Hydrogen in a hard sphere with an axial octupole

In atomic units and without spin, H = ½p² − 1/r + 0.1(2z³ − 3x²z − 3y²z) in the continuum ball r < 2, with ψ = 0 at its wall. Enclose E, the lowest level with L_z = 0. Levels are counted within that sector.

Bounds are rounded outwards (lower ones and floors down, upper ones up). Gaps come from the printed numbers.

Split off U = 0.1(2z³ − 3x²z − 3y²z), which is at least −1.6 in the ball. The rest separates, and local energies bound its first levels:
level | orbital | at least | with U = −1.6
1 | 1s | −0.126 | −1.726
2 | 2p | 1.576 | −0.024
3 | 3d | 3.327 | 1.727

Try f = (2 − r)Y(0, 0), where Y(ℓ, m) are normalized spherical harmonics with Condon–Shortley signs.
  (2z³ − 3x²z − 3y²z)Y(0, 0) = r³[(2√7/7)Y(3, 0)], and ⟨r³⟩ = 10/7.
With ⟨½p²⟩ = 5/4 and ⟨1/r⟩ = 5/4, E ≤ 1.25 − 1.25 ≤ 0.000, and the variance is 0.6472. Temple's bound E ≥ ⟨H⟩ − variance/(ρ − ⟨H⟩) needs a floor ρ under level 2 but above ⟨H⟩, and −0.024 is too low.

To raise it, replace U by sU − 1.6(1 − s), so that every level rises with s. A floor ρ for one level then stays valid at larger s. There, each negative root of (H − ρ)v = μ(H − ρ)²v in a basis gives a floor ρ + 1/μ for one of the levels below (Lehmann). With 105 polynomials, and each s chosen beforehand from their Ritz values:
s | floor used | new floors, from level 1 | seconds, given the matrices
1 | 1.727 for level 3 | −0.128, 1.561 | 0.004
With ρ = 1.561 as the floor for level 2, the single function f gives E ≥ 0.0000 − 0.6472/1.561 ≥ −0.42. Three orthogonal functions, each normalized, do better:
function | row of H | row of H² | coefficient
(2 − r)Y(0, 0) | 0, 0.6614, 0.1489 | 0.6472, 3.3365, 1.0747 | 50
(2 − r)(r − 1)Y(0, 0) | 0.6614, 3.5000, 0.1969 | 3.3365, 20.1727, 2.5972 | −8
r³(2 − r)Y(3, 0) | 0.1489, 0.1969, 6.1875 | 1.0747, 2.5972, 62.5754 | −1
That mixture has ⟨H⟩ ≈ −310.6721/2565 ≈ −0.1211, ⟨H²⟩ ≈ 236.5134/2565 ≈ 0.0922 and variance 0.0775, so −0.168 ≤ E ≤ −0.121.

Lehmann's lower bound is Temple's for the best mixture. Here it and Ritz's upper bound use polynomials in r, x, y and z that vanish at the wall, and Δ ≈ 1.69 is the distance to level 2.
degree | functions | Lehmann from −0.024 | Lehmann from 1.561 | Ritz | gap/Δ | seconds, given the matrices
1 | 1 | no bound | −0.42 | 0.01 | 0.25 | 0.002
2 | 3 | −0.94 | −0.167 | −0.120 | 0.028 | 0.003
3 | 6 | −0.27 | −0.1331 | −0.1249 | 0.0049 | 0.003
4 | 10 | −0.184 | −0.1301 | −0.1270 | 0.0018 | 0.003
5 | 15 | −0.12781 | −0.127357 | −0.127329 | 1.7e-5 | 0.004
7 | 28 | −0.127433 | −0.1273381 | −0.1273322 | 3.5e-6 | 0.004
9 | 45 | −0.12733282 | −0.127332578 | −0.127332561 | 1.0e-8 | 0.008

The best function has ⟨2z³ − 3x²z − 3y²z⟩ ≈ −0.0468 (f has 0), and its largest weights are 0.99956 on Y(0, 0), 4.3e-4 on Y(3, 0), 5.4e-7 on Y(2, 0), 1.2e-7 on Y(4, 0) and 1.0e-7 on Y(6, 0) (uncertified).

Scaling the applied field:
factor | steps in s | level 2's floor before | after | lower | upper
0.1 | 0 | 1.416 | 1.416 | −0.12503 | −0.12502
0.3 | 1 | 1.096 | 1.574 | −0.12522 | −0.12520
0.7 | 1 | 0.456 | 1.568 | −0.12615 | −0.12614
1 | 1 | −0.024 | 1.561 | −0.12734 | −0.12733
1.3 | 2 | −0.504 | 1.550 | −0.12896 | −0.12895